Delsarte–Yudin bounds for 7 particles on a circle with the flat-topped repulsion exp(−r³)

N = 7 classical particles lie on the unit circle in ℝ², and r is the chord between two. The energy E sums exp(−r³) over all 21 pairs, and E₀ is its minimum. Particles may coincide.

Bounds are rounded outwards (lower ones down, upper ones up). Gaps and the slack on the trial come from the printed bounds.

Write exp(−r³) as f(t), with t = x·y = 1 − r²/2. For a pair at the angle θ put P_k(t) = cos kθ. By the addition theorem, each structure factor S_k = 1 + (2/7) Σ_pairs P_k(t) is a sum of squares. For h = Σ c_k P_k,
E = 24.5 c₀ − 3.5 h(1) + Σ_pairs (f − h) + 3.5 Σ_(k≥1) c_k S_k,
so E₀ ≥ 24.5 c₀ − 3.5 h(1) if h ≤ f and c₁, c₂, … ≥ 0. Numerically f = 0.301 + 0.479 P₁ + 0.230 P₂ + 0.0464 P₃ − 0.0201 P₄ − 0.0212 P₅ − 0.00941 P₆ + … The negative P₄ term rules out h = f.

Linear programs find h, and interval arithmetic proves h ≤ f. The dual optimum (uncertified) gives a particle w partners at each contact point t, and its first negative S_k shows the least degree worth trying next.
degree | t (w) with w ≥ 0.01 | f(t) | lower bound | next S_k ≤ −0.002 (k ≤ 30) | seconds
1 | −0.167 (6) | 0.028 | 0.59 | S₂ = −4.7 | 0.04
2 | −1 (2.2), 0.3 (3.8) | 0.0003, 0.191 | 2.57 | S₃ = −4.2 | 0.06
3 | −0.874 (2.4), 0.169 (3), 1 (0.58) | 0.001, 0.117, 1 | 3.290 | S₆ = −2.4 | 0.04
6 | −1 (0.78), −0.781 (1.7), 0.184 (2.9), 1 (0.58) | 0.0003, 0.001, 0.124, 1 | 3.303 | S₇ = −2.0 | 0.06
8 | −1 (0.11), −0.932 (1.8), −0.494 (0.72), 0.177 (2.8), 1 (0.6) | 0.0003, 0.001, 0.006, 0.121, 1 | 3.317 | S₁₁ = −0.47 | 0.06
11 | −0.94 (1.8), −0.5 (0.73), 0.174 (2.8), 1 (0.61) | 0.0005, 0.006, 0.12, 1 | 3.317 | – | 0.08

The best of 300 descents puts the particles on 5 sites, to within r = 0.02: 2 sites holding 2 and 3 sites holding 1. Pairs of sites lie at t = −0.974 (×2), −0.711 (×2), −0.431 (×1), 0.010 (×1), 0.216 (×2), 0.533 (×2). Its S_k start 0.086, 0.0046, 0.46, 2.6, 3.0, 1.1. Its verified energy gives 3.317 ≤ E₀ ≤ 3.637. Random positions average 6.318, so the correlation energy (the amount that the upper bound saves) is 2.681. Relative to the correlation energy, the gap is 114% at degree 1, 40% at 2, 13% at 3, 12% at 6, 12% at 8 and 12% at 11.

A short certificate is exactly
h = 0.2768 + 0.447 P₁ + 0.222 P₂ + 0.054 P₃,
with h ≤ f proved on 16 subintervals. It has h(1) = 0.9998 against f(1) = 1, so E₀ ≥ 3.282. Its slack on the trial is 0.355. From unrounded values, the S_k supply 63.6% of that, including S₁ (38.0%) and S₃ (24.6%). The table shares out the rest, assigning the trial's pairs to the nearest local minimum of f − h.
t | P₁, P₂, P₃ | f | h | pairs | share of slack
−0.875 | −0.875, 0.531, −0.055 | 0.0007 | 0.0007 | 9 | 8.0%
0.168 | 0.168, −0.944, −0.485 | 0.1169 | 0.1162 | 10 | 28.3%
1 | 1, 1, 1 | 1.0000 | 0.9998 | 2 | 0.1%

The same h gives E₀ ≥ 0.1384N² − 0.4999N for every N.
N | lower | trial's sites × occupancy | upper
5 | 0.9605 | 5×1 | 0.9901
6 | 1.983 | 6×1 | 2.242
7 | 3.282 | 2×2 + 3×1 | 3.637
8 | 4.8584 | 4×2 | 4.9484
9 | 6.711 | 4×2 + 1×1 | 6.931

Must particles come close? If all pairs have r ≥ r₀, h ≤ f is only needed there, and degree 30 gives E ≥ 3.533 for r₀ = 0.4, E ≥ 3.585 for r₀ = 0.5 and E ≥ 3.630 for r₀ = 0.6. The upper bound isn't exceeded, so this decides nothing.